Where Temple's bound loses for ¹A₁, ³B₂ and ¹B₂ in He₂H³⁺ (equilateral triangle, R = 2.5 bohr)

Two electrons move in the continuum around fixed nuclei: He(1), He(2) and H form an equilateral triangle of side R, where R = 2.5. In atomic units Ĥ = h₁ + h₂ + 1/r₁₂, with h = −∇²/2 − 2/r_He(1) − 2/r_He(2) − 1/r_H. Energies omit the nuclear repulsion, 2·2/2.5 + 4/2.5 = 3.2. The point group is C2v, with He(1) at (0, 1.25, −0.43), He(2) at (0, −1.25, −0.43) and H at (0, 0, 1.73). In each of the sectors ¹A₁ (totally symmetric), ³B₂ (transforming like y) and ¹B₂, the levels are E₀ ≤ E₁ ≤ …, with each multiplet counted once. How is a trial function's residual spread over kinetic energy, and what does weighting it gain?

Bounds are rounded outwards (lower ones and ρ down, upper ones up), and gaps and percentages come from the printed numbers. Gaps, w and w·m are rounded up, and shares of ‖r‖² down.

Certified lower bounds on the levels of h include −3.3193 (1a₁), −3.1119 (1b₂), −2.0729 (2a₁) and −1.5856 (3a₁). Their sums bound the levels of Ĥ, as the repulsion is positive. Bazley's projection, 1/r₁₂ ≥ (Q r₁₂ Q)⁻¹ with Q spanned by the pairs of 36 orbitals, restores part of it:

sector | some low configurations without repulsion | Bazley's E₀ ≥ | Bazley's E₁ ≥
¹A₁ | (1a₁)² −6.6386, (1b₂)² −6.2238, 1a₁ 2a₁ −5.3922 | −6.0728 | −5.3519
³B₂ | 1a₁ 1b₂ −6.4312, 1b₂ 2a₁ −5.1848, 1b₂ 3a₁ −4.6975 | −6.0145 | −4.7620
¹B₂ | 1a₁ 1b₂ −6.4312, 1b₂ 2a₁ −5.1848, 1b₂ 3a₁ −4.6975 | −5.4141 | −4.7279

For a normalized ψ of K symmetrized correlated Gaussians, λ = ⟨Ĥ⟩ is an upper bound and r = (Ĥ − λ)ψ is the residual. If λ < ρ ≤ E₁, then (Ĥ − E₀)(Ĥ − ρ) ≥ 0, which gives Temple's E₀ ≥ λ − ‖r‖²/(ρ − λ). Even with half its kinetic energy, h is certified to stay above −6. So with T the electrons' kinetic energy and any s > 0, Ĥ + c ≥ (T + s)/2 for c = 12 + s/2. Dividing the product by Ĥ + c discounts the residual's short wavelengths, and gives the weighted bound E₀ ≥ λ − μ(ρ + c)/(ρ − λ) for a certified μ ≥ 2⟨r|(T + s)⁻¹|r⟩. Both norms are rounded up far enough to cover the rounding of λ.

Both norms come from m(t) = ⟨r|exp(−tT)|r⟩, in which kinetic energies above about 1/t are damped: ‖r‖² = m(0), and μ must be at least 2∫exp(−st)m(t)dt over t > 0. That integrand is convex, so trapezoids overestimate it, and any μ ≥ Σ w·m will do. The weight w is exp(−st) times the lengths of the intervals beside t, with 2/s for the unbounded one. Each sector's first table has m for several bases, and that sum for the largest, all rounded up. Its second compares some smaller bases' gaps with their error, estimated by the height δ of their λ above the best one.

¹A₁ has ρ = −5.352, s = 2 and c = 13:

t | m, K = 16 | m, K = 64 | m, K = 256 | w | w·m
0 | 1.67 | 0.316 | 0.0710 | 1.00×10⁻⁶ | 7.10×10⁻⁸
1×10⁻⁶ | not computed | not computed | 0.00406 | 5.00×10⁻⁶ | 2.03×10⁻⁸
5×10⁻⁶ | not computed | not computed | 0.000933 | 1.90×10⁻⁵ | 1.78×10⁻⁸
2×10⁻⁵ | not computed | 0.0303 | 0.000315 | 9.50×10⁻⁵ | 3.00×10⁻⁸
0.0001 | 0.522 | 0.0105 | 0.000109 | 0.000480 | 5.24×10⁻⁸
0.0005 | 0.180 | 0.00321 | 4.14×10⁻⁵ | 0.00190 | 7.87×10⁻⁸
0.002 | 0.0729 | 0.00108 | 1.84×10⁻⁵ | 0.00947 | 1.75×10⁻⁷
0.01 | 0.0213 | 0.000292 | 6.21×10⁻⁶ | 0.0471 | 2.93×10⁻⁷
0.05 | 0.00529 | 7.49×10⁻⁵ | 1.31×10⁻⁶ | 0.172 | 2.26×10⁻⁷
0.2 | 0.00136 | 1.44×10⁻⁵ | 1.90×10⁻⁷ | 0.637 | 1.22×10⁻⁷
1 | 0.000130 | 1.11×10⁻⁶ | 9.63×10⁻⁹ | 0.244 | 2.35×10⁻⁹

The sum is at most 1.09×10⁻⁶. With μ = 1.09×10⁻⁶ and λ = −6.0618137 the gap is 1.09×10⁻⁶·7.648/0.7098137 ≤ 0.0000118, against Temple's 0.0710/0.7098137 ≤ 0.101. So E₀ ∈ [−6.0618255, −6.0618137].

K | λ | δ | ‖r‖² | μ | Temple gap/δ | weighted gap/δ
2 | −5.952 | 0.110 | 8.41 | 0.214 | 127 | 25
4 | −6.024 | 0.0378 | 5.84 | 0.0662 | 230 | 20
16 | −6.0599 | 0.00191 | 1.67 | 0.00427 | 1235 | 24
32 | −6.06158 | 0.000234 | 0.714 | 0.000620 | 4300 | 29
64 | −6.061789 | 2.47×10⁻⁵ | 0.316 | 6.67×10⁻⁵ | 18024 | 29

³B₂ has ρ = −4.762, s = 2 and c = 13:

t | m, K = 8 | m, K = 32 | m, K = 128 | w | w·m
0 | 2.63 | 0.713 | 0.0967 | 1.00×10⁻⁶ | 9.67×10⁻⁸
1×10⁻⁶ | not computed | not computed | 0.00950 | 5.00×10⁻⁶ | 4.75×10⁻⁸
5×10⁻⁶ | not computed | not computed | 0.00274 | 1.90×10⁻⁵ | 5.21×10⁻⁸
2×10⁻⁵ | not computed | 0.172 | 0.00120 | 9.50×10⁻⁵ | 1.14×10⁻⁷
0.0001 | 1.20 | 0.0404 | 0.000359 | 0.000480 | 1.73×10⁻⁷
0.0005 | 0.412 | 0.0128 | 9.44×10⁻⁵ | 0.00190 | 1.80×10⁻⁷
0.002 | 0.104 | 0.00468 | 3.46×10⁻⁵ | 0.00947 | 3.28×10⁻⁷
0.01 | 0.0277 | 0.00108 | 1.02×10⁻⁵ | 0.0471 | 4.81×10⁻⁷
0.05 | 0.00901 | 0.000242 | 2.33×10⁻⁶ | 0.172 | 4.01×10⁻⁷
0.2 | 0.00290 | 5.05×10⁻⁵ | 4.03×10⁻⁷ | 0.637 | 2.57×10⁻⁷
1 | 0.000235 | 4.27×10⁻⁶ | 2.62×10⁻⁸ | 0.244 | 6.40×10⁻⁹

The sum is at most 2.14×10⁻⁶. With μ = 2.14×10⁻⁶ and λ = −6.0074324 the gap is 2.14×10⁻⁶·8.238/1.2454324 ≤ 0.0000142, against Temple's 0.0967/1.2454324 ≤ 0.0777. So E₀ ∈ [−6.0074466, −6.0074324].

K | λ | δ | ‖r‖² | μ | Temple gap/δ | weighted gap/δ
1 | −5.629 | 0.378 | 9.95 | 0.703 | 30 | 18
2 | −5.919 | 0.0884 | 8.63 | 0.194 | 84 | 16
4 | −5.985 | 0.0224 | 5.74 | 0.0488 | 210 | 15
8 | −6.0034 | 0.00403 | 2.63 | 0.00738 | 526 | 12
32 | −6.00733 | 0.000102 | 0.713 | 0.000246 | 5613 | 16

¹B₂ has ρ = −4.728, s = 2 and c = 13:

t | m, K = 16 | m, K = 64 | m, K = 256 | w | w·m
0 | 1.70 | 0.286 | 0.0660 | 1.00×10⁻⁶ | 6.60×10⁻⁸
1×10⁻⁶ | not computed | not computed | 0.00712 | 5.00×10⁻⁶ | 3.56×10⁻⁸
5×10⁻⁶ | not computed | not computed | 0.00211 | 1.90×10⁻⁵ | 4.01×10⁻⁸
2×10⁻⁵ | not computed | 0.0413 | 0.000708 | 9.50×10⁻⁵ | 6.73×10⁻⁸
0.0001 | not computed | 0.0182 | 0.000203 | 0.000480 | 9.75×10⁻⁸
0.0005 | 0.289 | 0.00626 | 7.54×10⁻⁵ | 0.00190 | 1.44×10⁻⁷
0.002 | 0.129 | 0.00198 | 3.15×10⁻⁵ | 0.00947 | 2.99×10⁻⁷
0.01 | 0.0407 | 0.000551 | 9.85×10⁻⁶ | 0.0471 | 4.64×10⁻⁷
0.05 | 0.00770 | 0.000154 | 2.35×10⁻⁶ | 0.172 | 4.05×10⁻⁷
0.2 | 0.00154 | 3.02×10⁻⁵ | 3.79×10⁻⁷ | 0.637 | 2.42×10⁻⁷
1 | 0.000142 | 2.04×10⁻⁶ | 2.41×10⁻⁸ | 0.244 | 5.89×10⁻⁹

The sum is at most 1.87×10⁻⁶. With μ = 1.87×10⁻⁶ and λ = −5.3391333 the gap is 1.87×10⁻⁶·8.272/0.6111333 ≤ 0.0000254, against Temple's 0.0660/0.6111333 ≤ 0.108. So E₀ ∈ [−5.3391587, −5.3391333].

K | λ | δ | ‖r‖² | μ | Temple gap/δ | weighted gap/δ
1 | −5.001 | 0.338 | 7.43 | 0.601 | 81 | 54
2 | −5.241 | 0.0981 | 6.50 | 0.182 | 129 | 30
4 | −5.299 | 0.0401 | 4.43 | 0.0692 | 193 | 25
8 | −5.322 | 0.0171 | 2.25 | 0.0257 | 222 | 21
16 | −5.3360 | 0.00313 | 1.70 | 0.00689 | 893 | 30

At most 2.72 m(t) of ‖r‖² can lie at kinetic energies T < 1/t, so the rest lies higher. That share is shown for the largest basis, using a lower bound on its ‖r‖². The table also gives the factors by which the error and the two norms fall as K grows, and the enclosure's width relative to the ionization energy (the ion's ground energy, from a separate trial function, less this level's upper bound: −3.317 + 6.061 = 2.744 for ¹A₁, −3.317 + 6.007 = 2.690 for ³B₂, −3.317 + 5.339 = 2.022 for ¹B₂).

sector | share of ‖r‖² | K | δ falls by | μ by | ‖r‖² by | width | seconds for the largest basis
¹A₁ | 1 − 2.72·0.00406/0.0708 ≥ 84% at T > 1000000 | 16 → 64 | 77 | 64 | 5.3 | 0.00043% | 63
³B₂ | 1 − 2.72·0.00950/0.0965 ≥ 73% at T > 1000000 | 4 → 32 | 220 | 198 | 8.1 | 0.00053% | 13
¹B₂ | 1 − 2.72·0.00712/0.0658 ≥ 70% at T > 1000000 | 4 → 16 | 13 | 10 | 2.6 | 0.0013% | 54